A correlation in the Ising ferromagnet in a field on a three-dimensional net with coordination 5 and 6

The infinite net has sites A, B and C in each cell (x,y,z). The bonds are A–B, A–B(−1,0,0), A–B(−1,0,−1), A–C, A–C(0,0,−1), A–C(−1,0,−1), B–C, B–C(0,−1,0) and their translates, where a bare letter means cell 0. Each site has a spin + or −, and δᵢⱼ is 1 for equal spins and 0 otherwise, while uᵢ is 1 for + and 0 for −. The Boltzmann weight has a factor (4/3)^δᵢⱼ for each bond and 2^uᵢ for each site. Up to a shift of the energy's zero, that is H = −ΣJσᵢσⱼ − hΣσᵢ with βJ = 0.144 and βh = 0.347. Bound ⟨δᵢⱼ⟩ on sites A and C, averaged over the lattice's symmetries, in any periodic Gibbs state.

Bounds are rounded outwards (lower ones down, upper ones up), and the gaps between them come from the printed numbers.

Averaging over lattice symmetries keeps a state Gibbs. In a Gibbs state any finite set of free sites has Boltzmann probabilities given its boundary (the Dobrushin–Lanford–Ruelle equations), but the boundary's distribution is unknown. So any quantity's average lies between its least and greatest conditional mean, and terms that average to zero by symmetry may be added to it first. The tables give these conditional means, with one boundary state for each distinct row of means, and in each ⟨X⟩ is the wanted average.

Let site 0 = B be free, with the boundary 1 = A, 2 = A(1,0,0), 3 = A(1,0,1), 4 = C, 5 = C(0,−1,0). Take X = (δ₀₁ + δ₀₃)/2, Y = (u₁ + u₃)/2, V = u₂ and W = (δ₁₄ + δ₃₄)/2. By symmetry ⟨Y⟩ = ⟨V⟩ and ⟨X⟩ = ⟨W⟩.
boundary | odds +:− | X | Y | V | W | X − (1/8)(Y − V) + (1/7)(X − W) | X − (3/8)(Y − V) + (1/13)(X − W)
+++++ | 2048:243 | 0.894 | 1 | 1 | 1 | 0.879 | 0.886
++++− | 128:27 | 128/155 | 1 | 1 | 1 | 0.801 | 0.812
+++−+ | 128:27 | 128/155 | 1 | 1 | 0 | 0.944 | 1792/2015
+++−− | 8:3 | 8/11 | 1 | 1 | 0 | 0.831 | 0.783
++−++ | 128:27 | 1/2 | 1/2 | 1 | 1/2 | 0.563 | 0.688
+−+++ | 128:27 | 128/155 | 1 | 0 | 1 | 0.676 | 0.437
+−++− | 8:3 | 8/11 | 1 | 0 | 1 | 0.563 | 0.331
+−+−+ | 8:3 | 8/11 | 1 | 0 | 0 | 0.706 | 0.408
+−+−− | 3:2 | 3/5 | 1 | 0 | 0 | 0.561 | 0.271
+−−++ | 8:3 | 1/2 | 1/2 | 0 | 1/2 | 0.438 | 0.313
−+−++ | 8:3 | 3/11 | 0 | 1 | 0 | 269/616 | 0.669
−+−+− | 3:2 | 2/5 | 0 | 1 | 0 | 0.582 | 0.806
−+−−+ | 3:2 | 2/5 | 0 | 1 | 1 | 0.439 | 0.729
−+−−− | 27:32 | 32/59 | 0 | 1 | 1 | 0.602 | 0.882
−−−++ | 3:2 | 2/5 | 0 | 0 | 0 | 0.457 | 0.431
−−−+− | 27:32 | 32/59 | 0 | 0 | 0 | 0.620 | 0.584
−−−−+ | 27:32 | 32/59 | 0 | 0 | 1 | 0.477 | 0.507
−−−−− | 243:512 | 512/755 | 0 | 0 | 1 | 0.632 | 0.653
X − (1/8)(Y − V) + (1/7)(X − W) is least at −+−++, so ⟨X⟩ ≥ 269/616. X − (3/8)(Y − V) + (1/13)(X − W) is greatest at +++−+, so ⟨X⟩ ≤ 1792/2015.

Using every such identity gives a linear program for the boundary states' probabilities. Each row below adds one set of free sites, which replaces any that it contains. Gaps are relative to |⟨δᵢⱼ⟩ − 1/2|, the distance from random states, which is 0.258 at the last row's midpoint.
region added | unknowns | ⟨δᵢⱼ⟩ ≥ | ⟨δᵢⱼ⟩ ≤ | gap | time
each single site | 48 | 0.735 | 0.808 | 28% | 0.02 s
B, C | 54 | 0.741 | 0.801 | 23% | 0.01 s
B(−1,0,−1), A | 286 | 0.747 | 0.764 | 6.6% | 0.06 s
C(0,−1,0), B | 374 | 0.7538 | 0.7636 | 3.8% | 0.1 s
B(−1,0,−1), C(−1,0,−1), A | 360 | 0.7540 | 0.7635 | 3.7% | 0.06 s
B, C, B(0,1,0) | 592 | 0.7553 | 0.7632 | 3.1% | 0.2 s
B, C, B(0,1,0), C(0,1,0) | 608 | 0.7553 | 0.7632 | 3.1% | 0.2 s
B(−1,0,−1), C(−1,0,−1), A, B, C | 1,440 | 0.7562 | 0.7603 | 1.6% | 1 s

In row 6, the range is [0.5301, 0.8199] from one region and its own symmetries alone, [0.7107, 0.7708] with identities between single sites and [0.7549, 0.7638] with those between pairs. With the weight (4/3)^(δᵢⱼ) changed to w^(δᵢⱼ), row 6 gives [0.6051, 0.6090] at w = 11/10, [0.6640, 0.6731] at w = 6/5, [0.9139, 0.9204] at w = 5/3 and [0.6632, 0.9922] at w = 5/2.